Building the Kantorovich potential of three electrons on 11 sites of a Lieb lattice

A finite lattice model has three electrons, at most one per site. The sites are A (2,0), B (0,1), C (1,1), D (2,1), E (3,1), F (4,1), G (2,2), H (1,3), J (2,3), K (3,3), L (4,3):

      A
  B C D E F
      G
    H J K L

The softened Coulomb pair energy 120/(r + 2) is rounded to w = 40, 35, 30, 28, 25, 24, 23, 21, 20, 19 at squared distances r² = 1, 2, 4, 5, 8, 9, 10, 13, 16, 20. The mean occupations are ρ = A 0.15, B 0.2, C 0.2, D 0.2, E 0.2, F 0.2, G 0.25, H 0.4, J 0.4, K 0.4, L 0.4. A plan is a mixture of configurations (lists of occupied sites) with these means, and V is the least mean repulsion of any plan. No quantum state with these occupations has less.

The pair energies are
   B  C  D  E  F  G  H  J  K  L
A 28 35 40 35 28 30 23 24 23 21
B    40 30 24 20 28 28 25 21 19
C       40 30 24 35 30 28 25 21
D          40 30 40 28 30 28 25
E             40 35 25 28 30 28
F                28 21 25 28 30
G                   35 40 35 28
H                      40 30 24
J                         40 30
K                            40

Given any potential u on the sites, call a configuration's repulsion minus its sum of u its net energy. If c is the lowest of the 165 net energies, averaging gives V ≥ c + Σ u_i ρ_i. Start from the Hartree potential Σ_{j≠i} w_ij ρ_j, rounded: u = A 77, B 71, C 82, D 88, E 85, F 76, G 93, H 76, J 85, K 83, L 72. The lowest are CEJ, CFJ, with c = 86 − 82 − 85 − 85 = −166, so V ≥ −166 + 241.6 = 75.6.

If every lowest configuration has at most k electrons in a set S, but ρ(S) > k, raising u on S by δ gains δ(ρ(S) − k), until a fuller configuration ties. Each step scans many sets for an S with a large gain. It lists the configurations that are lowest, then one that ties with them soonest and its present net energy.
1. S = HJKL has ρ = 1.6 but gets 1 from CEJ, CFJ. DHK has 2 there, at 86 − 88 − 76 − 83 = −161, so δ = 5. Now u = (77, 71, 82, 88, 85, 76, 93, 81, 90, 88, 77), c = −171, V ≥ 78.6.
2. S = BEFGHL has ρ = 1.65 but gets 1 from CEJ, CFJ, DHK. BEJ has 2 there, at 77 − 71 − 85 − 90 = −169, so δ = 2. Now u = (77, 73, 82, 88, 87, 78, 95, 83, 90, 88, 79), c = −173, V ≥ 79.9.
3. S = GJKL has ρ = 1.45 but gets 1 from BEJ, BEK, CEJ, CFJ, DHK, DHL, EHK. AGK has 2 there, at 88 − 77 − 95 − 88 = −172, so δ = 1. Now u = (77, 73, 82, 88, 87, 78, 96, 83, 91, 89, 80), c = −174, V ≥ 80.35.
4. S = ABFHJKL has ρ = 2.15 but gets at most 2 from AGK, AGL, BEJ, BEK, BGK, BGL, CEJ, CFJ, CGL, CJL, DHK, DHL, DJL, EHK. AHK has 3 there, at 76 − 77 − 83 − 89 = −173, so δ = 1. Now u = (78, 74, 82, 88, 87, 79, 96, 84, 92, 90, 81), c = −176, V ≥ 80.5.
5. S = GHJ has ρ = 1.05 but gets at most 1 from AGK, AGL, AHK, AJL, BEJ, BEK, BGK, BGL, CFJ, CJL, DHK, DHL, DJL, EHK. FGH has 2 there, at 84 − 79 − 96 − 84 = −175, so δ = 1. Now u = (78, 74, 82, 88, 87, 79, 97, 85, 93, 90, 81), c = −177, V ≥ 80.55.

The lowest configurations can now be mixed into ρ, and such a plan attains the bound:
probability | configuration | repulsion | sum of u
0.2 | DJL | 30 + 25 + 30 = 85 | 262
0.2 | EHK | 25 + 30 + 30 = 85 | 262
0.15 | AHK | 23 + 23 + 30 = 76 | 253
0.15 | BGL | 28 + 19 + 28 = 75 | 252
0.15 | CFJ | 24 + 28 + 25 = 77 | 254
0.05 | BGK | 28 + 21 + 35 = 84 | 261
0.05 | CJL | 28 + 21 + 30 = 79 | 256
0.05 | FGH | 28 + 21 + 35 = 84 | 261
Hence V = 0.2·85 + 0.2·85 + 0.15·76 + 0.15·75 + 0.15·77 + 0.05·84 + 0.05·79 + 0.05·84 = 80.55, which is 40.32 below the mean field, Σ_{i<j} w_ij ρ_i ρ_j ≈ 120.87. Relative to that 40.32, the gap was 12% initially, 4.8% after step 1, 0.50% after step 3 and 0.12% after step 4.